Temple and Lehmann bounds for a donor with a Gaussian central cell in the p wave

In the continuum in three dimensions, H = −½∇² + V(r) in atomic units, with V(r) = −1/r − 8e^(−r²). Bound the lowest level E with ℓ = 1, using N-term polynomials in r times r² e^(−2.5r) or in r² times r² e^(−1.25r²) as reduced radial functions. Errors are relative to the binding energy.

Bounds are rounded outwards (lower ones down, upper ones up), and Temple's parameter ρ is rounded down. Errors and the gap come from the printed numbers.

Temple's bound, E ≥ ⟨H⟩ − σ²/(ρ − ⟨H⟩) with σ² = ⟨H²⟩ − ⟨H⟩², follows from (H − E)(H − ρ) ≥ 0. It needs a ρ above ⟨H⟩ and no higher than the rest of this sector's spectrum. Interval arithmetic shows V + 1/r² ≥ −0.1715 + 0.54712512/sinh²(0.94r) − 7.94484522 sech²(0.94r). That Pöschl–Teller potential, a constant plus ½[α²s(s − 1)/sinh²(αr) − α²b(b + 1) sech²(αr)] with α = 0.94, s = 1.72 and b = 3.77, adds ½[−α²(b − s − 2n)²] to that constant for n nodes. It therefore has its second level at −0.1715 + ½[−(0.94·0.05)²] ≈ −0.173, so take ρ = −0.18. For reference, node counting gives −1.6341634 < E < −1.6341633. The tables give the N-term Ritz upper bound, that state's variance and Temple bound, and Lehmann's lower bound. Brackets give errors from the middle of the node count's interval.

For u = r² e^(−2.5r), Hu/u = 4/r − 3.125 − 8e^(−r²). ⟨1/r⟩ = 5/4 = 1.25 and ⟨e^(−r²)⟩ ≈ 0.427022, so ⟨H⟩ ≈ −1.54118. The square is 16/r² − 25/r + 9.765625 − 64e^(−r²)/r + 50e^(−r²) + 64e^(−2r²), so ⟨H²⟩ ≈ 33.333 − 31.250 + 9.766 − 44.320 + 21.351 + 15.942 ≈ 4.822 and σ² ≈ 2.447. Temple subtracts 2.447/1.361 ≈ 1.798.
With u normalized and ru added, the matrices of 1, H and H² are S ≈ [[1, 1], [1, 1.2]], H ≈ [[−1.54118, −1.66456], [−1.66456, −1.44154]] and G ≈ [[4.8222, 1.7637], [1.7637, 3.34939]]. From the unrounded entries, Ritz's equation is λ² − 0.190851λ − 2.74549 ≈ 0. Lehmann's bound, the best Temple bound in the span, is the root below ρ of det(G − ρH − λ(H − ρS)), here λ² − 10.1330λ − 22.2110 ≈ 0.
N | Ritz | its σ² | its Temple bound | Lehmann
1 | −1.541 (5.7%) | 2.447 | −3.34 (104%) | −3.34 (104%)
2 | −1.564 (4.3%) | 1.37 | −2.56 (57%) | −1.86 (14%)
3 | −1.611 (1.4%) | 0.279 | −1.81 (11%) | −1.700 (4.0%)
4 | −1.63174 (0.15%) | 0.0585 | −1.673 (2.4%) | −1.667 (2.0%)
6 | −1.6330 (0.071%) | 0.0621 | −1.676 (2.6%) | −1.6433 (0.56%)
8 | −1.634093 (0.0043%) | 0.00124 | −1.63495 (0.048%) | −1.63489 (0.044%)
At N = 8 (1.5 s), the Ritz state's innermost 1% of probability carries 24% of σ², and its outermost 1% carries 14%. The node count's ρ = −0.11 would take Lehmann's bound to −1.63485 (0.042%).

For u = r² e^(−1.25r²), Hu/u = −1/r + 6.25 − 3.125r² − 8e^(−r²). ⟨1/r⟩ = 2√10/(3√π) ≈ 1.18942, ⟨r²⟩ = 1 and ⟨e^(−r²)⟩ = 25√35/343 ≈ 0.431201, so ⟨H⟩ ≈ −1.51403. The square is 1/r² − 12.5/r + 39.0625 + 6.25r − 39.0625r² + 9.765625r⁴ + 16e^(−r²)/r − 100e^(−r²) + 50r²e^(−r²) + 64e^(−2r²), so ⟨H²⟩ ≈ 1.66667 − 14.86770 + 39.06250 + 5.94708 − 39.06250 + 13.67188 + 9.70952 − 43.12012 + 15.40004 + 14.72308 ≈ 3.13045 and σ² ≈ 0.8382. Temple subtracts 0.8382/1.334 ≈ 0.6283.
Adding r²u gives S ≈ [[1, 1], [1, 1.4]], H ≈ [[−1.51403, −1.54054], [−1.54054, −0.730846]] and G ≈ [[3.13045, 3.42189], [3.42189, 6.75044]]. From the unrounded entries, Ritz's equation is λ² − 0.576494λ − 3.16686 ≈ 0. Lehmann's is λ² − 1.35414λ − 7.44702 ≈ 0.
N | Ritz | its σ² | its Temple bound | Lehmann
1 | −1.51 (7.6%) | 0.838 | −2.15 (32%) | −2.15 (32%)
2 | −1.51 (7.6%) | 0.848 | −2.15 (32%) | −2.14 (31%)
3 | −1.620 (0.87%) | 0.165 | −1.74 (6.5%) | −1.728 (5.7%)
4 | −1.620 (0.87%) | 0.175 | −1.75 (7.1%) | −1.720 (5.3%)
6 | −1.6313 (0.18%) | 0.0629 | −1.675 (2.5%) | −1.668 (2.1%)
8 | −1.63328 (0.054%) | 0.0333 | −1.657 (1.4%) | −1.654 (1.2%)
At N = 8 (60 ms), the Ritz state's innermost 1% of probability carries 67% of σ², and its outermost 1% carries 7%.

With ρ = −0.18, the tables give at best −1.63489 ≤ E ≤ −1.634093, a gap of 0.049%.